Band bottom of a hexagonal array of antidots with space group P6₃/mmc

A particle in the infinite continuum has H = −∇²/(4π²) + V. The cell is spanned by two unit vectors 120° apart and a perpendicular one of length 1. With centres in fractional coordinates, V = 0.3 in balls of radius 0.34 centred at (1/3, 2/3, 1/4) and (2/3, 1/3, 3/4); and V = 0 elsewhere. Bound its least energy E₀.

Bounds are rounded outwards (lower ones down, upper ones up), and each term in a sum's upper bound is rounded up. Percentage widths come from the printed numbers.

The balls fill f = 2×(4π/3)×0.34³/(√3/2) ≈ 0.38021 of the cell. So ⟨V⟩ ≈ 0.114063, its variance is σ² ≈ 0.02121, and 0 ≤ E₀ ≤ 0.11407. Wave vectors are listed in the reciprocal basis, so exp(2πi G·r) is periodic for integers G = (h, j, l), and |G|² = (4/3)[h² + hj + j² + 0.75l²]. The ground state is periodic, and every wave but the constant has kinetic energy t = |G|² ≥ 1. Temple's bound is ⟨V⟩ − σ²/(1 − ⟨V⟩) ≥ 0.0901. Capping all those t at 1 lowers H to 1 + V minus the projector on the constant. So E is a lower bound if 1 + V − E is positive, with harmonic mean at least 1. At E = 0.09462 that mean is 1/(0.38021/1.20538 + 0.61979/0.90538) ≈ 1.000009.

The Fourier coefficients are V(G) = V f F S, where F = 3(sin x − x cos x)/x³ at x = 2π|G| × radius, and S is the mean of exp(−2πi G·r) over the centres. Let w sum |V(G)|² over a set of equivalent G, so that by Parseval the w total σ². Among the first shells, it vanishes for (0, 0, 1) and (1, 1, 1). Off the constant, H ≥ t, so by the Schur complement any E below 1 with Σ w/(t − E) ≤ ⟨V⟩ − E is a lower bound. Try E = 0.10487, with F and w calculated from unrounded values:

G | count | t | x | F | S | w | w/(t − 0.10487) ≤
(1, 0, 0) | 6 | 4/3 | 2.47 | 0.510 | −0.5 | 0.005073 | 0.004130
(1, 0, 1) | 12 | 7/3 | 3.26 | 0.269 | −0.866 | 0.0084837 | 0.003807
(1, 1, 0) | 6 | 4 | 4.27 | 0.035 | 1 | 9.66×10⁻⁵ | 0.000025
(0, 0, 2) | 2 | 4 | 4.27 | 0.035 | −1 | 3.22×10⁻⁵ | 0.000009
(2, 0, 0) | 6 | 16/3 | 4.93 | −0.051 | −0.5 | 5.16×10⁻⁵ | 0.000010
(1, 0, 2) | 12 | 16/3 | 4.93 | −0.051 | 0.5 | 0.000103 | 0.000020

The remaining 0.00737, or 35% of σ², has t ≥ 19/3 and adds at most 0.001184. The total, 0.009185, is under ⟨V⟩ − E ≥ 0.009193, so E₀ ≥ 0.10487, which beats 0.09462.

Now keep all waves below t = Λ, and write [g] for a function's matrix in them. Schur's bound subtracts ([V²] − [V]²)/(Λ − E) from [V]. Capping the kinetic energy at Λ replaces [V] by [1/(Λ + V − E)]⁻¹ − Λ + E, since a positive g is at least [1/g]⁻¹. Either way, E is a lower bound if t plus that matrix has no eigenvalue below E.

waves | Λ | Ritz (upper) | Schur | capped | width/(⟨V⟩ − E₀) | time
1 | 1 | 0.115 | 0.090 | 0.094 | 272% | 2 ms
21 | 4 | 0.1069 | 0.1049 | 0.1050 | 25% | 3 ms
59 | 19/3 | 0.1068 | 0.1056 | 0.1056 | 16% | 7 ms
145 | 12 | 0.10643 | 0.10606 | 0.10607 | 4.7% | 25 ms
405 | 25 | 0.10635 | 0.10623 | 0.10623 | 1.6% | 0.2 s
1057 | 44 | 0.106331 | 0.106279 | 0.106279 | 0.67% | 2.9 s

So 0.106279 ≤ E₀ ≤ 0.106331. The table's percentages take ⟨V⟩ − E₀ as 0.007732. From 145 waves on, the width falls about as Λ^−1.5. The Ritz state has kinetic energy 0.0075, and 33% of its weight in the balls, which fill 38%.

Second-order perturbation theory has Σw/t ≈ 0.003805 + 0.003636 + 0.000024 + 0.000008 + 0.000010 + 0.000019, plus at most 0.001164. Its energy, in [0.10539, 0.10657], isn't placed on either side of E₀ by these bounds.

At other strengths:

V scaled by | ⟨V⟩ | capped, one wave | E₀ from 405 waves
−1 | −0.11406 | −0.13638 | [−0.12232, −0.12219]
0.25 | 0.02852 | 0.02721 | [0.028015, 0.028023]
1 | 0.11406 | 0.09462 | [0.10623, 0.10635]
4 | 0.45625 | 0.23181 | [0.3445, 0.3462]